A lower bound worked in full for HCP⁻, (3e, 3o)

The model geometry is Cs, with these bond lengths in Å: C–P 1.64; C–H 1.12. Angle: H–C–P 126°. H is the Coulomb Hamiltonian of 3 electrons in the 3 natural orbitals of a ²A′ CASSCF/cc-pVDZ solution, with 10 inner orbitals (9 a′, 1 a″) kept full.

Orbitals (Cs labels; main atomic weights):
1 (a″): π(C–P); P 3p 57%, C 2p 42%
2 (a′): in-plane π*(C–P); P 3p 60%, C 2p 27%
3 (a″): π*(C–P); C 2p 56%, P 3p 43%

With E_pq = Σ_σ a†_pσ a_qσ, and leaving out the constant energy of the nuclei and inner orbitals, H = Σ h_pq E_pq + ½ Σ (pq|rs)(E_pq E_rs − δ_qr E_ps). The integrals below, rounded to whole millihartrees (mEh), define this finite model, whose lower bounds say nothing about the continuum. Those not related to them by permutation symmetry are zero.
h₁₁ = −780, h₂₂ = −628, h₃₃ = −575, h₁₃ = −21
(11|11) = 377, (22|22) = 340, (33|33) = 394, (11|22) = 316, (11|33) = 372, (22|33) = 325
(12|12) = 11, (13|13) = 109, (23|23) = 16
(11|13) = 22, (12|23) = −2, (13|22) = 4, (13|33) = 43

Enclose its lowest doublet energy E by a trial state and a certificate short enough to check.

Energy bounds are rounded outwards (lower ones down, upper ones up), and floors on eigenvalues and the certificate's constant are rounded down. Gaps come from the printed energies.

The determinant Φ with occupations |210⟩ has E₀ = 2h₁₁ + h₂₂ + (11|11) + 2(11|22) − (12|12) = −1190. These orthogonal functions have its spin:
E₃₁²Φ/2, with coupling to Φ (13|13) = 109, lies −2h₁₁ + 2h₃₃ − (11|11) + (33|33) − 2(11|22) + 2(22|33) + (12|12) − (23|23) = 440 above it
On Φ and these, H − E₀ has the lower triangle [0; 109, 440]. The coefficients 1, −0.23 give E ≤ −1190 − 26.864/1.0529 ≤ −1215.51. Full CI, which is numerically exact, gives E ≤ −1215.580, so the correlation energy E₀ − E is 25.580 mEh.

On 3 electrons, H is a sum over pairs of K = (h + h′)/2 + v, where h and h′ act on the pair's two electrons and v is their repulsion. A doublet has on average 1.5 singlet and 1.5 triplet pairs. Each costs at least K's lowest eigenvalue for its spin (the D condition). The normalized pair 11 has 2×(−780)/2 + 377 = −403.0, and 12 has (−780 − 628)/2 + 316 ± 11. Here are K's blocks, as rounded lower triangles, each with a floor on its eigenvalues that was proved by exact elimination.
Singlet 11, 13, 22, 33: [−403.0; 16.3, −196.5; 11.0, −2.8, −288.0; 109.0, 46.0, 16.0, −181.0] ≥ −447.7
Singlet 12, 23: [−377.0; −8.5, −260.5] ≥ −377.7
Triplet 12, 23: [−399.0; 4.5, −292.5] ≥ −399.2
Triplet 13: −414.5
So E ≥ −1.5×447.7 − 1.5×414.5 = −1293.3, a gap of 304% of the correlation energy.

Holes give the Q condition. The full shell has the Fock elements F₁₁ = −780 + 377 + 2×316 − 11 + 2×372 − 109 = 853, F₂₂ = −628 + 340 + 2×316 − 11 + 2×325 − 16 = 967, F₃₃ = −575 + 394 + 2×372 − 109 + 2×325 − 16 = 1088 and F₁₃ = 54, and the energy tr(h + F) = 925. Its 3 holes have −F for h and the same repulsion, and form 1.5 singlet and 1.5 triplet pairs.
Singlet 11, 13, 22, 33: [−476.0; −7.1, −489.5; 11.0, −2.8, −627.0; 109.0, 22.6, 16.0, −694.0] ≥ −742.4
Singlet 12, 23: [−583.0; −25.0, −686.5] ≥ −692.3
Triplet 12, 23: [−605.0; 21.0, −718.5] ≥ −722.3
Triplet 13: −707.5
So E ≥ 925 − 1.5×742.4 − 1.5×722.3 ≥ −1272.1, a gap of 221%.

Subtracting squares first does better. Let γ_pq = ⟨E_pq⟩ and Γ_pq,rs = Σ_στ ⟨a†_pσ a†_qτ a_sτ a_rσ⟩ = Γ_qp,sr = Γ_rs,pq in a real state, so that ⟨H⟩ = Σ h_pq γ_pq + ½ Σ (pr|qs) Γ_pq,rs. ‖B‖² is ⟨B†B⟩ summed over any spin components, P†_pq = a†_p↑a†_q↓ + a†_q↑a†_p↓ (one term if p = q), and σ_pq = a†_p σ a_q with Pauli's matrices.
s₁ = ‖P†₁₃ + 0.09P†₁₁ + 0.02P†₃₃‖² = 2.0085 − 1.0081γ₁₁ − 1.0004γ₃₃ − 0.22γ₁₃ + 0.00405Γ₁₁,₁₁ + Γ₁₃,₁₃ + Γ₁₃,₃₁ + 0.0002Γ₃₃,₃₃ + 0.18Γ₁₁,₁₃ + 0.0018Γ₁₁,₃₃ + 0.04Γ₁₃,₃₃
s₂ = ‖σ₁₃ − 0.24σ₃₁ + 0.02σ₂₂‖² = 0.1728γ₁₁ + 0.0012γ₂₂ + 3γ₃₃ − 2.1152Γ₁₃,₁₃ − 1.0576Γ₁₃,₃₁ − 0.0012Γ₂₂,₂₂ + 1.44Γ₁₁,₃₃ − 0.0608Γ₁₂,₂₃ − 0.0304Γ₁₂,₃₂
s₃ = ‖P†₁₁ + 0.78P†₂₂ + 0.24P†₃₃‖² = 1.666 − γ₁₁ − 0.6084γ₂₂ − 0.0576γ₃₃ + 0.5Γ₁₁,₁₁ + 0.3042Γ₂₂,₂₂ + 0.0288Γ₃₃,₃₃ + 0.78Γ₁₁,₂₂ + 0.24Γ₁₁,₃₃ + 0.1872Γ₂₂,₃₃
s₄ = ‖P†₂₂ − 0.74P†₁₁ − 0.18P†₃₃‖² = 1.58 − 0.5476γ₁₁ − γ₂₂ − 0.0324γ₃₃ + 0.2738Γ₁₁,₁₁ + 0.5Γ₂₂,₂₂ + 0.0162Γ₃₃,₃₃ − 0.74Γ₁₁,₂₂ + 0.1332Γ₁₁,₃₃ − 0.18Γ₂₂,₃₃
s₅ = ‖P†₁₁ + 0.24P†₃₃ − 0.1P†₁₃‖² = 1.0776 − 1.01γ₁₁ − 0.0676γ₃₃ + 0.248γ₁₃ + 0.5Γ₁₁,₁₁ + 0.01Γ₁₃,₁₃ + 0.01Γ₁₃,₃₁ + 0.0288Γ₃₃,₃₃ − 0.2Γ₁₁,₁₃ + 0.24Γ₁₁,₃₃ − 0.048Γ₁₃,₃₃

In ⟨H⟩ − 111.2s₁ − 65.2s₂ − 16s₃ − 5s₄ − 10.5s₅, these coefficients change:
constant: −2.0085×111.2 − 1.666×16 − 1.58×5 − 1.0776×10.5 ≥ −269.22
γ₁₁: −780 + 1.0081×111.2 − 0.1728×65.2 + 16 + 0.5476×5 + 1.01×10.5 ≈ −649.82
γ₂₂: −628 − 0.0012×65.2 + 0.6084×16 + 5 ≈ −613.34
γ₃₃: −575 + 1.0004×111.2 − 3×65.2 + 0.0576×16 + 0.0324×5 + 0.0676×10.5 ≈ −657.56
γ₁₃: −42 + 0.22×111.2 − 0.248×10.5 = −20.14
Γ₁₁,₁₁: 188.5 − 0.00405×111.2 − 0.5×16 − 0.2738×5 − 0.5×10.5 ≈ 173.43
Γ₁₃,₁₃: 372 − 111.2 + 2.1152×65.2 − 0.01×10.5 ≈ 398.61
Γ₁₃,₃₁: 109 − 111.2 + 1.0576×65.2 − 0.01×10.5 ≈ 66.65
Γ₂₂,₂₂: 170 + 0.0012×65.2 − 0.3042×16 − 0.5×5 ≈ 162.71
Γ₃₃,₃₃: 197 − 0.0002×111.2 − 0.0288×16 − 0.0162×5 − 0.0288×10.5 ≈ 196.13
Γ₁₁,₁₃: 44 − 0.18×111.2 + 0.2×10.5 ≈ 26.08
Γ₁₁,₂₂: 11 − 0.78×16 + 0.74×5 = 2.22
Γ₁₁,₃₃: 109 − 0.0018×111.2 − 1.44×65.2 − 0.24×16 − 0.1332×5 − 0.24×10.5 ≈ 7.89
Γ₁₂,₂₃: −4 + 0.0608×65.2 ≈ −0.04
Γ₁₂,₃₂: 8 + 0.0304×65.2 ≈ 9.98
Γ₁₃,₃₃: 86 − 0.04×111.2 + 0.048×10.5 ≈ 82.06
Γ₂₂,₃₃: 16 − 0.1872×16 + 0.18×5 ≈ 13.9
Sharing each, unrounded, among its equal moments gives new integrals, and a new K.
Singlet 11, 13, 22, 33: [−302.96; 11.32, −188.44; 2.22, −2.83, −287.92; 7.89, 50.90, 13.90, −265.30] ≥ −304.58
Singlet 12, 23: [−304.58; −0.06, −294.45] ≥ −304.59
Triplet 12, 23: [−326.58; 0.03, −326.45] ≥ −326.59
Triplet 13: at least −321.74
So E ≥ −269.22 − 1.5×304.59 − 1.5×326.59 = −1215.99, a gap of 1.6%, and with the short trial state −1215.99 ≤ E ≤ −1215.51.

What each square buys, with the weights optimized afresh each time:
square | E ≥ with those up to it | E ≥ with all but it
s₁ | −1247.4 | −1293.3
s₂ | −1220.3 | −1244.4
s₃ | −1217.7 | −1218.5
s₄ | −1216.2 | −1216.6
s₅ | −1216.0 | −1216.2

A semidefinite program over all squares of aa, a†a† and a†a (DQG) certifies −1215.626 (a gap of 0.18%, in 0.01 s). Adding T1 and T2′, the sums of two squares of cubic operators whose three-electron terms cancel, gives −1215.581 (exact but for rounding).